Proving the ground-state spin of a seven-site cluster with 11 bonds as a hopping varies

The seven sites have one orbital each, and the 11 bonds are 1–2–…–7, 1–5, 1–6, 2–7, 3–6 and 4–6. The Hamiltonian is H = −t Σ hᵢⱼ + U Σ nᵢ↑nᵢ↓, where hᵢⱼ = Σσ (c†ᵢσ cⱼσ + h.c.) hops along a bond. Here t = 1 and U = 4, so energies are in units of t.

Let H(λ) be this Hamiltonian with the hopping on 4–6 and 5–6 multiplied by λ. E(S) is the finite model's lowest energy with four electrons and total spin S. Which spin is lowest at each point of 0.2 ≤ λ ≤ 2?

Lower bounds are rounded down, intervals where the spin is proved are rounded inwards, and those that contain a crossing outwards. Percentages come from the printed intervals.

Values on a grid prove nothing in between, but each E is a minimum of functions linear in λ, and so is concave. It therefore lies above the chord through any two lower bounds, between their points, and below the straight line ⟨H(λ)⟩ of any one trial state, whose slope is that state's hopping energy on the scaled bonds per unit λ. The lower bounds below come from verified Cholesky factorizations (the numbers of multiplets are 196 for S = 0 and 210 for S = 1; 0.3 s in all), and the lines from the lowest state at each point, rounded upwards.

λ | E(0) ≥ | line above E(0) | E(1) ≥ | line above E(1) | other spins ≥
0.2 | −6.1856 | −6.127 − 0.2922λ | −6.1622 | −6.0504 − 0.5584λ | −4.4345
0.3 | −6.2285 | −6.059 − 0.5645λ | −6.2282 | −5.9998 − 0.7613λ | −4.4634
0.35 | −6.2600 | −6.0164 − 0.6957λ | −6.2688 | −5.9678 − 0.8596λ | −4.4837
0.5 | −6.3918 | −5.8666 − 1.05λ | −6.4186 | −5.8531 − 1.1307λ | −4.5655
0.8 | −6.7887 | −5.5456 − 1.5537λ | −6.8233 | −5.593 − 1.5377λ | −4.8024
1 | −7.1227 | −5.3477 − 1.7748λ | −7.1505 | −5.4246 − 1.7258λ | −4.9970
1.3 | −7.6927 | −5.0789 − 2.0105λ | −7.7010 | −5.1889 − 1.9323λ | −5.3221
1.4 | −7.8969 | −4.9955 − 2.0723λ | −7.8970 | −5.1142 − 1.9876λ | −5.4367
1.5 | −8.1070 | −4.9148 − 2.128λ | −8.0984 | −5.0411 − 2.0381λ | −5.5537
2 | −9.2277 | −4.551 − 2.3382λ | −9.1702 | −4.6975 − 2.2362λ | −6.1645

The lines above E(0) from λ = 1.5 and 2 meet at λ ≈ 1.73073, at a height of −8.5978. The nearest rival chord, under E(1), is at −8.5930 there and clears both ends too, so S = 0 on that whole interval. Between λ = 1.5 and 1.4, the chord under E(1) minus the line −4.9148 − 2.128λ above E(0) goes from 0.0084 to −0.0030, which gives S = 0 from 1.5 down to 1.427. Between λ = 0.8 and 0.5, the chord under E(0) minus the line −5.593 − 1.5377λ above E(1) goes from 0.03446 to −0.02995, which gives S = 1 from 0.8 down to 0.6395. The points were chosen one at a time, each near the middle of a long stretch that was still open. Using every interval's chords and the lines from its two ends, they decide this much:

point added | proved | share of the range left open
0.2 and 2 | S = 0 on (0.2, 0.21) and (1.92, 2) | 95%
1 | S = 0 on (0.2, 0.22) and (1.83, 2); S = 1 on (0.96, 1.07) | 83%
1.5 | S = 0 on (0.2, 0.22) and (1.47, 2); S = 1 on (0.96, 1.11) | 61%
0.5 | S = 0 on (0.2, 0.24) and (1.47, 2); S = 1 on (0.44, 0.58) and (0.9, 1.11) | 49%
1.3 | S = 0 on (0.2, 0.24) and (1.45, 2); S = 1 on (0.44, 0.58) and (0.9, 1.35) | 34%
0.8 | S = 0 on (0.2, 0.24) and (1.45, 2); S = 1 on (0.44, 0.63) and (0.64, 1.35) | 17%
0.3 | S = 0 on (0.2, 0.3) and (1.45, 2); S = 1 on (0.42, 0.63) and (0.64, 1.35) | 13%
0.35 | S = 0 on (0.2, 0.3) and (1.441, 2); S = 1 on (0.303, 0.638) and (0.64, 1.358) | 4.9%
1.4 | S = 0 on (0.2, 0.3006) and (1.4049, 2); S = 1 on (0.3024, 0.6385) and (0.6395, 1.3988) | 0.49%

The singlet and the triplet cross somewhere in 0.3006 ≤ λ ≤ 0.3024. At λ = 0.3 their lines' slopes are −0.5645 and −0.7613, so raising λ favours the triplet. The triplet and the singlet cross somewhere in 1.3988 ≤ λ ≤ 1.4049. At λ = 1.4 their lines' slopes are −1.9876 and −2.0723, so raising λ favours the singlet.